Three protons and four neutrons in the 0f7/2 shell with J = 0 and J = 1 pairing: bounds on the lowest I = 3/2, T = 1/2 level

Three protons and four neutrons occupy one j = 7/2 orbit, a finite basis of 16 states, as in the simplest model of ⁴⁷V on a ⁴⁰Ca core. In MeV,
H = −n₀ − 0.25 n₁,
where n_J counts the pairs of angular momentum J = 0, …, 7 (isospin 1 for even J, 0 for odd). Bound E, the lowest of the eleven levels with total spin I = 3/2 and isospin T = 1/2.

Bounds are rounded outwards (lower ones down, upper ones up), and the certificate's collected terms down. Gaps and percentages come from the printed numbers.

⟨H⟩ depends only on the mean n_J ≥ 0, so minimizing it under any conditions that every state obeys bounds E from below. There are 7·6/2 = 21 pairs, so E ≥ 21·(−1) = −21. Written as a sum over pairs, T² fixes Y = n₀ + n₂ + n₄ + n₆ at T(T + 1)/2 + 3·7·5/8 = 27/2. Likewise I² fixes X = 2 n₁ + 6 n₂ + 12 n₃ + 20 n₄ + 30 n₅ + 42 n₆ + 56 n₇ at I(I + 1) + 7·5·j(j + 1) = 15/4 + 2205/4 = 555. These sum rules give −10.29, at n₀ = 72/7, n₆ = 45/14 and n₇ = 15/2.

The square of the rank-k multipole operator (k = 2, …, 7) can't be negative. Recoupled into pairs, it is G_k = 7 + 2 Σ R_k(J) n_J ≥ 0, with R_k(J) = −8(−1)^J{7/2 7/2 J; 7/2 7/2 k} (a 6j symbol). The isovector one (k ≥ 1) is G′_k = 21 + 2 (Σ_(J even) − 3 Σ_(J odd)) R_k(J) n_J ≥ 0. The SO(5) quasi-spin Casimir gives n₀ = [(7 − v)(15 − v)/4 + t(t + 1) − 3/4]/8 at seniority v and reduced isospin t. State counting allows (v, t) = (3, 3/2), (3, 1/2), (5, 3/2), (5, 1/2) and (7, 1/2), with n₀ = 15/8, 3/2, 1, 5/8 and 0, so n₀ ≤ 15/8.

Of these 14 inequalities the minimum violates seven. Each step imposes the violated one that raises the bound most. Only the closest runners-up are named, and bounds come from the unrounded minima.
1. Imposing n₀ ≤ 15/8 gives E ≥ −3.52, at n₀ = 15/8, n₁ = 157/24, n₆ = 93/8 and n₇ = 23/24. In its place, G₅ (which was −14) would give −5.96, G₇ (which was −14) would give −6.88 and G₃ (which was −14) would give −7.32.
2. G′₇ = 21 − (12870 n₀ + 30030 n₁ + 6006 n₂ + 8190 n₃ + 910 n₄ + 630 n₅ + 30 n₆ + 6 n₇)/6435 is −13.3 there. Imposing G′₇ ≥ 0 gives E ≥ −2.76, at n₀ = 15/8, n₁ ≈ 3.52, n₄ ≈ 2.71, n₅ ≈ 3.98 and n₆ ≈ 8.91. In its place, G₃ (which was −16) would give −2.87, G′₂ (which was −17) would give −3.17 and G₅ (which was −0.21) would give −3.49.
3. G₃ = 7 − (462 n₀ + 286 n₁ + 22 n₂ − 186 n₃ − 202 n₄ + 6 n₅ + 238 n₆ − 98 n₇)/231 is −8.0 there. Imposing G₃ ≥ 0 gives E ≥ −2.75, at n₀ = 15/8, n₁ ≈ 3.48, n₄ ≈ 6.21, n₅ ≈ 1.11, n₆ ≈ 5.42 and n₇ ≈ 2.91.
4. G₅ = 7 − (6006 n₀ + 286 n₁ − 3146 n₂ + 78 n₃ + 2678 n₄ − 2178 n₅ + 742 n₆ − 98 n₇)/3003 is −3.06 there. Imposing G₅ ≥ 0 gives E ≥ −2.66, at n₀ = 15/8, n₁ ≈ 3.14, n₂ ≈ 2.03, n₄ ≈ 4.71, n₅ ≈ 0.271, n₆ ≈ 4.88 and n₇ ≈ 4.09. In its place, G′₂ (which was −4.6) would give −2.68.
5. G′₂ = 21 + (210 n₀ − 510 n₁ + 98 n₂ − 30 n₃ − 70 n₄ + 330 n₅ − 70 n₆ − 294 n₇)/105 is −5.6 there. Imposing G′₂ ≥ 0 gives E ≥ −2.60, at n₀ = 15/8, n₁ ≈ 2.8739, n₂ ≈ 1.5950, n₄ ≈ 4.9292, n₅ ≈ 1.2384, n₆ ≈ 5.1008 and n₇ ≈ 3.3877.
Now all 14 hold, and G′₇ is no longer tight. For a certificate, subtract the conditions with rounded multipliers, collect terms, and give all 21 pairs the lowest coefficient:
H ≥ H − 0.817 (15/8 − n₀) − 0.043 G₃ − 0.0319 G₅ − 0.0117 G′₂ − 0.0854 (Y − 27/2) − 0.00278 (X − 555)
≥ 0.3939 − 0.1420 n₀ − 0.1425 n₁ − 0.1424 n₂ − 0.0639 n₃ − 0.1424 n₄ − 0.1422 n₅ − 0.1422 n₆ − 0.1423 n₇
≥ 0.3939 − 21·0.1425 ≥ −2.60.
Leaving out one group at a time, the linear program falls to −3.50 without seniority, to −2.76 without the odd-rank G_k and to −2.68 without the G′_k, and can spare the even-rank G_k.

Trial states in this sector bound E from above. One of greatest G₂, with n_J ≈ 1.18, 1.24, 3.91, 1.35, 3.86, 1.16, 4.55, 3.75, gives E ≤ −1.49. The best I = 3/2, T = 1/2 vector in 301 determinants (50 ms), with n_J ≈ 1.87, 0.80, 2.32, 1.07, 5.42, 2.33, 3.89, 3.30, gives E ≤ −2.06. The best vector's excess of 0.54 MeV over −2.60 comes from the certificate's terms (multiplier times value in the unrounded state), led by 0.043·4.99 for G₃ (40%), 0.0117·14.6 for G′₂ (32%), 0.0786·1.07 for n₃ (16%) and 0.0319·1.60 for G₅ (9%).

For O of the form a†a†a† (T1) or a†a†a (T2), the three-body terms of O†O + OO† ≥ 0 cancel, which leaves 37 matrix conditions on the n_J, of size ≤ 8. Step 5 violates 19, above all T2 at rank 3/2 and isospin 1/2. That one implies −59 n₀ − 91 n₁ + 106 n₂ + 65 n₃ − 14 n₄ + 127 n₅ − 19 n₆ − 20 n₇ ≥ 0, where step 5 has −279, and this cut alone gives −2.44. With all 37, a minimum (uncertified) has n_J ≈ 1.88, 1.90, 2.75, 0.35, 4.29, 1.61, 4.58, 3.64.
conditions | E ≥ | gap | time
sum rules | −10.29 | 580% | <1 ms
linear program | −2.60 | 38% | 1 ms
+ T1 | −2.57 | 36% | 20 ms
+ T2 | −2.36 | 21% | 40 ms
Gaps to the upper bound are shares of the 1.42 MeV of binding below −0.64, the mean energy of all T = 1/2 states. So −2.36 ≤ E ≤ −2.06 MeV, with the lower bound from the T2 row, whose own certificate isn't printed.

Adding ⟨H⟩ ≤ −2.06 and extremizing each n_J encloses its mean in the true lowest state.
J | linear program | + T1, T2
0 | 1.22 to 1.88 | 1.53 to 1.88
1 | 0.74 to 3.36 | 0.74 to 2.10
2 | 0.00 to 6.05 | 1.23 to 4.59
3 | 0.00 to 5.03 | 0.00 to 3.49
4 | 0.29 to 7.65 | 2.34 to 6.38
5 | 0.00 to 6.32 | 0.31 to 4.49
6 | 2.38 to 8.57 | 3.31 to 6.96
7 | 0.00 to 5.10 | 1.18 to 4.27
An average state of this isospin has n₀ = 27/56, so the lowest one has at least 3.1 times as many J = 0 pairs.